A bulk exciton with Rashba coupling in both bands

In effective atomic units, H = ½p² + 0.25(σ_xp_y − σ_yp_x) + 0.2(τ_xp_y − τ_yp_x) − 1/r describes the relative motion at zero total momentum, with Pauli matrices σ and τ for the two carriers and no exchange. Enclose E, the lowest level with J_z = L_z + (σ_z + τ_z)/2 = 0, odd parity under x → −x combined with σ_xτ_x and even parity in z, in the 3D continuum.

Bounds are rounded outwards (lower ones down, upper ones up). Gaps and percentages come from the printed numbers.

The mirror parity makes the two helicities opposite, so the couplings subtract. Without the attraction, H₀ has in this sector the lowest band ½p² − √((0.05p_y)² + (0.05p_x)²). Its minimum is at |p| = 0.05, where the energy is E₀ = −0.05²/2 = −0.00125. Below, a label (m, spin) stands for its normalized projection on the mirror sector, so that m = 0 with ↑↓ has the spinor (|↑↓⟩ − |↓↑⟩)/√2.

Absorbing the coupling into a matrix gauge field costs at most (0.2025 + 0.2025)/2, so the diamagnetic inequality gives E ≥ −0.5 − 0.2025 = −0.7025. Giving 0.475p² to the attraction puts its lowest level in this sector, n = 1, at −0.5/0.95. Then the band of H₀ − 0.475p² starts at −0.05²/0.1 = −0.025. Together, E ≥ −0.5514. From above, the trial function e^(−λr) with nℓ, m, spin = 1s, 0, ↑↓ has ⟨H⟩ = 0.5λ² − λ, and λ = 1 gives E ≤ −0.5.

To prove E ≥ ε, show that H − ε has no negative eigenvalue. For a share t of the kinetic energy, write H − ε = [t(p² + λ²)/2 − 1/r] + W. The bracket is diagonal in the Sturmians, which are Coulomb functions with the common exponent λ and ⟨1/r⟩ = 1. Its entries are tλn − 1, with n = radial nodes + ℓ + 1, so only the first few are negative. If W ≥ 0, then W ≥ WP(PWP)⁻¹PW for any projector P (Aronszajn), and with P on a few Sturmians that leaves a finite matrix. For one function φ, with w = ⟨s, Wφ⟩ on each Sturmian s, the determinant changes sign, so that one negative eigenvalue is lifted, if ⟨φ, Wφ⟩ + Σw²/(tλn − 1) < 0. Sturmians left out of a table have w = 0.

Take t = 0.952, λ = 1 and ε = −0.5027. Then the band of H₀ − 0.476p² starts at −0.05²/0.096 = −5/192. That is at least ε + tλ²/2 = −0.0267, so W ≥ 0. For the single Sturmian φ with nℓ, m, spin = 1s, 0, ↑↓,
  Wφ = [0.048/r + 0.0027 + 0.25(σ_xp_y − σ_yp_x) + 0.2(τ_xp_y − τ_yp_x)]φ.
The table has each operator's element between s and φ at λ = 1. By scaling, w is their sum with the weights 0.0027, 0.25 and 0.2, plus 0.048 for s = φ.
s (nℓ, m, spin) | overlap | σ_xp_y − σ_yp_x | τ_xp_y − τ_yp_x | w | tλn − 1 | w²/(tλn − 1)
1s, 0, ↑↓ | 1 | 0 | 0 | 0.05070 | −0.048 | −0.05355
2s, 0, ↑↓ | −√2/2 | 0 | 0 | −0.001909 | 0.904 | 4.0e-6
2p, 1, ↓↓ | 0 | −1 | 1 | −0.05000 | 0.904 | 0.002765
The last column and ⟨φ, Wφ⟩ = 0.05070 add up to −8.1e-5 < 0. That lifts the bracket's only negative entry, so E ≥ −0.5027.

Now P takes all Sturmians with n ≤ N. The upper bound is Rayleigh–Ritz's in the same shells, with its own λ, and both are checked in interval arithmetic.
N | functions | λ | t | lower | upper | gap/binding | seconds, given λ
1 | 1 | 1 | 0.952 | −0.50263 | −0.5000 | 0.0052 | 0.009
2 | 3 | 1 | 0.95 | −0.50249399 | −0.5024906 | 6.8e-6 | 0.008
3 | 6 | 1 | 0.95 | −0.5024938018 | −0.5024937964 | 1.1e-8 | 0.007
The binding energy obeys 0.5012437964 ≤ E₀ − E ≤ 0.5012438018, and relative gaps use its lower end. The earlier lower bounds fall short of the best upper one by 40% (diamagnetic inequality), 9.8% (shared kinetic energy) and 0.041% (one-function projection).

Perturbation theory from −1/2 adds −0.0025 (ℓ = 1) at second order. Its total, −0.50250000, is below the best lower bound by 0.0012% of the binding energy.

The best Ritz function's moments (uncertified), with the first trial's in brackets, are ⟨1/r⟩ ≈ 1.00 (1.00), ⟨r⟩ ≈ 1.50 (1.50), ⟨σ_xp_y − σ_yp_x⟩ ≈ −0.0995 (0), ⟨τ_xp_y − τ_yp_x⟩ ≈ 0.0995 (0) and ⟨σ·τ⟩ ≈ −2.98 (−3.00).

Other levels, bounded the same way:
sector | level | lower | upper | level − E ≥ | ≤
J_z = 0, even mirror parity, even in z | 1 | −0.67702 | −0.67701 | −0.17453 | −0.17451
J_z = 1, even in z | 1 | −0.60965 | −0.60963 | −0.10716 | −0.10713
J_z = 2, even in z | 1 | −0.29400 | −0.29399 | 0.20849 | 0.20851

The sector's lowest level of H + g(σ_xp_y − σ_yp_x) is concave in g, and its slope is the mean ⟨σ_xp_y − σ_yp_x⟩. So the chords between lower bounds at ±g and E ≤ −0.5024937964 enclose that mean.
g | lower at g | lower at −g | mean ≥ | ≤
0.07 | −0.5142021300 | −0.5003998403 | −0.17 | −0.02
0.007 | −0.5032385575 | −0.5018456023 | −0.107 | −0.092
0.0008 | −0.5025740373 | −0.5024148276 | −0.1004 | −0.0987